Exactly solvable pieces for the spin-5/2 Heisenberg model on a modulated triangular lattice, J = (1/4, −1/2, 2/3, 1)

Spins 5/2 sit on an infinite triangular lattice with a periodic pattern of couplings. Its 2D cell has two sites (A, B), and A(1,0) is A shifted by (1,0) cells. Each cell's six bonds form four symmetry classes:
class 1, J₁ = 1/4: A–A(1,0) (making chains)
class 2, J₂ = −1/2: A–B(−1,0), A–B(0,1) (making chains)
class 3, J₃ = 2/3: B–B(1,0) (making chains)
class 4, J₄ = 1: A–B, A–B(−1,1) (making chains)
H = Σ J Sᵢ·Sⱼ counts each bond once, with ħ = 1. Bound the ground-state energy per site, e.

Decimal bounds are rounded outwards (lower ones down, upper ones up). Gaps and percentages come from the printed numbers.

Let cₖ be the mean of ⟨S·S⟩ over class k. The classes have 1/2, 1, 1/2 and 1 bonds per site, so e = (1/8)c₁ − (1/2)c₂ + (1/3)c₃ + c₄. An operator inequality on a small piece, averaged over its symmetry copies, constrains c₁, c₂, c₃ and c₄ in any state. Minimizing e under such constraints gives a lower bound. A piece's sites are numbered as listed, and a sum of spins shares its letter with its quantum number.

Single bonds allow −35/4 ≤ c₁, c₂, c₃, c₄ ≤ 25/4, so e ≥ −1525/96, with the optimum c = (−35/4, 25/4, −35/4, −35/4).

Stars.
(a) On the two-arm star {A, B, B(−1,1)}, K = S₂+S₃ and T = S₁+K give S₁·K = (1/2)T(T+1) − (1/2)K(K+1) − 35/8, with minimum −15 at (K, T) = (5, 5/2) (next −25/2 at (4, 3/2), then −23/2 at (5, 7/2)). Its two bonds of class 4 give 2c₄ ≥ −15, which the last optimum's −35/2 violates.
(b) On the three-arm star {A, B, A(1,0), B(−1,1)}, K = S₂+S₃+S₄ and T = S₁+K give S₁·K = (1/2)T(T+1) − (1/2)K(K+1) − 35/8, with minimum −85/4 at (K, T) = (15/2, 5) (next −75/4 at (13/2, 4), then −65/4 at (11/2, 3)). Its bonds 1–3 (class 1) and 1–2, 1–4 (class 4) give c₁ + 2c₄ ≥ −85/4, which the last optimum's −105/4 violates.
(c) The three-arm star {B, A, B(1,0), A(1,−1)} has the levels of (b). Its bonds 1–3 (class 3) and 1–2, 1–4 (class 4) give c₃ + 2c₄ ≥ −85/4, which the last optimum's −105/4 violates.
By c₂ ≤ 25/4, (a), (b) and (c), e = (1/2)(−c₂) + (1/24)(2c₄) + (1/8)(c₁ + 2c₄) + (1/3)(c₃ + 2c₄) ≥ −25/8 − 5/8 − 85/32 − 85/12 = −1295/96, now at c = (−25/4, 25/4, −25/4, −15/2).

Simplices gain nothing, as c = (−25/4, 25/4, −25/4, −15/2) still satisfies both inequalities kept for these pieces: c₂ + c₃ + c₄ ≥ −51/4, from equal weights on the triangle {A, B, B(−1,0)}; and c₁ + c₂ + c₄ ≥ −51/4, from equal weights on the triangle {A, B, A(1,0)}.

Complete multipartite pieces.
(d) On the square {A, B(1,0), B, A(1,0)} (opposite corners first), K = S₁+S₂, L = S₃+S₄ and T = K+L give K·L = (1/2)T(T+1) − (1/2)L(L+1) − (1/2)K(K+1), with minimum −30 at (K, L, T) = (5, 5, 0) (next −29 at (5, 5, 1)). Its bonds 1–4 (class 1), 2–3 (class 3) and 1–3, 2–4 (class 4) give c₁ + c₃ + 2c₄ ≥ −30, which the last optimum's −55/2 satisfies.
They gain nothing, as c = (−25/4, 25/4, −25/4, −15/2) still satisfies all 3 inequalities kept for these pieces. The others are c₁ + 2c₂ + c₃ ≥ −30, from equal weights on the square {A, B, A(1,0), B(−1,0)} (opposite corners first); and 2c₂ + 2c₄ ≥ −30, from equal weights on the square {A, A(1,0), B, B(0,1)} (opposite corners first).

Pieces with weighted inner bonds gain nothing, as c = (−25/4, 25/4, −25/4, −15/2) still satisfies all 837 inequalities kept for these pieces, which aren't listed here.

Trial states give upper bounds.
Put B down and A up, reversing with each step along the first or second axis. Then 1 of 1, 0 of 2, 1 of 1 and 2 of 2 bonds are antiparallel, so c = (−25/4, 25/4, −25/4, −25/4) and e ≤ −1175/96 < −12.2395.
On each antiparallel bond of class 3 or 4, with i up and j down, now apply exp(−2iθ SˣᵢSʸⱼ), and write s = sin θ, u = cos θ. These gates commute, and a partner of spin S shortens a site's mean spin by u^(2S). Summing 2S over a site's partners gives m = 10 (A) and 20 (B). With g = uᵐ⁻¹, a gated bond's ⟨S·S⟩ is multiplied by gᵢgⱼ + s(gᵢ + gⱼ), and any other's by u^(2S) for each partner that its ends don't share:
  c₁ = −(25/4)u²⁰
  c₂ = (25/4)u²⁰
  c₃ = −(25/4)u³⁸ − (25/2)su¹⁹
  c₄ = −(25/4)u²⁸ − (25/4)su⁹ − (25/4)su¹⁹
At s = 0.05, c ≈ (−6.09550, 6.09550, −6.57002, −6.64893) and e ≤ −12.6486.

Each row keeps the pieces above it, except in the last column. Gaps run from the exact fractions above to the −12.6486 of the gated state, relative to its magnitude.
pieces added | inequalities kept for these pieces (the strongest for each left side) | e ≥ | gap | e ≥ from these and single bonds
single bonds | 8 | −15.8855 | 26% | −15.8855
stars | 27 | −13.4896 | 6.6% | −13.4896
simplices | 2 | −13.4896 | 6.6% | −15.8855
complete multipartite pieces | 3 | −13.4896 | 6.6% | −15.2605
pieces with weighted inner bonds | 837 | −13.4896 | 6.6% | −13.5475
The last column also rests on:
  −2c₁ − 2c₂ + 5c₄ ≥ −175/4, from weights 5 (2–3) and −2 (1–2, 1–3) on the triangle {A, A(1,0), B(0,1)}
  2c₁ + c₂ + 4c₄ ≥ −145/4, from weights 2 (1–2, 1–3, 1–4) and 1 (3–4) on the tailed triangle {A, B(−1,1), B, A(1,0)}
  c₂ + 2c₃ + 4c₄ ≥ −145/4, from weights 2 (1–2, 1–3, 1–4) and 1 (3–4) on the tailed triangle {B, A, B(1,0), A(1,−1)}
  for complete multipartite pieces, e = (1/2)(−c₂) + (5/24)c₃ + (3/4)c₄ + (1/8)(c₁ + c₃ + 2c₄) ≥ −25/8 − 175/96 − 105/16 − 15/4 = −1465/96
  for pieces with weighted inner bonds, e = (311/432)(−c₂) + (1/108)(−2c₁ − 2c₂ + 5c₄) + (31/432)(2c₁ + c₂ + 4c₄) + (1/6)(c₂ + 2c₃ + 4c₄) ≥ −7775/1728 − 175/432 − 4495/1728 − 145/24 = −11705/864
Of the inequalities kept in all rows together, 858 aren't printed above, as no bound in the table needs them.

So −13.4896 ≤ e ≤ −12.6486. The gated state leaves slack 0.1545 in c₂ ≤ 25/4, 1.7021 in (a), 1.8566 in (b) and 1.3821 in (c). Multiplied by 1/2, 1/24, 1/8 and 1/3, that is 9%, 8%, 28% and 55% of the gap of 0.8410. With e ≤ −12.6486, single bonds and the lettered inequalities force c₁ ≤ 0.478; c₂ ≥ 4.568; c₃ ≤ −3.727; −7.500 ≤ c₄ ≤ −5.513.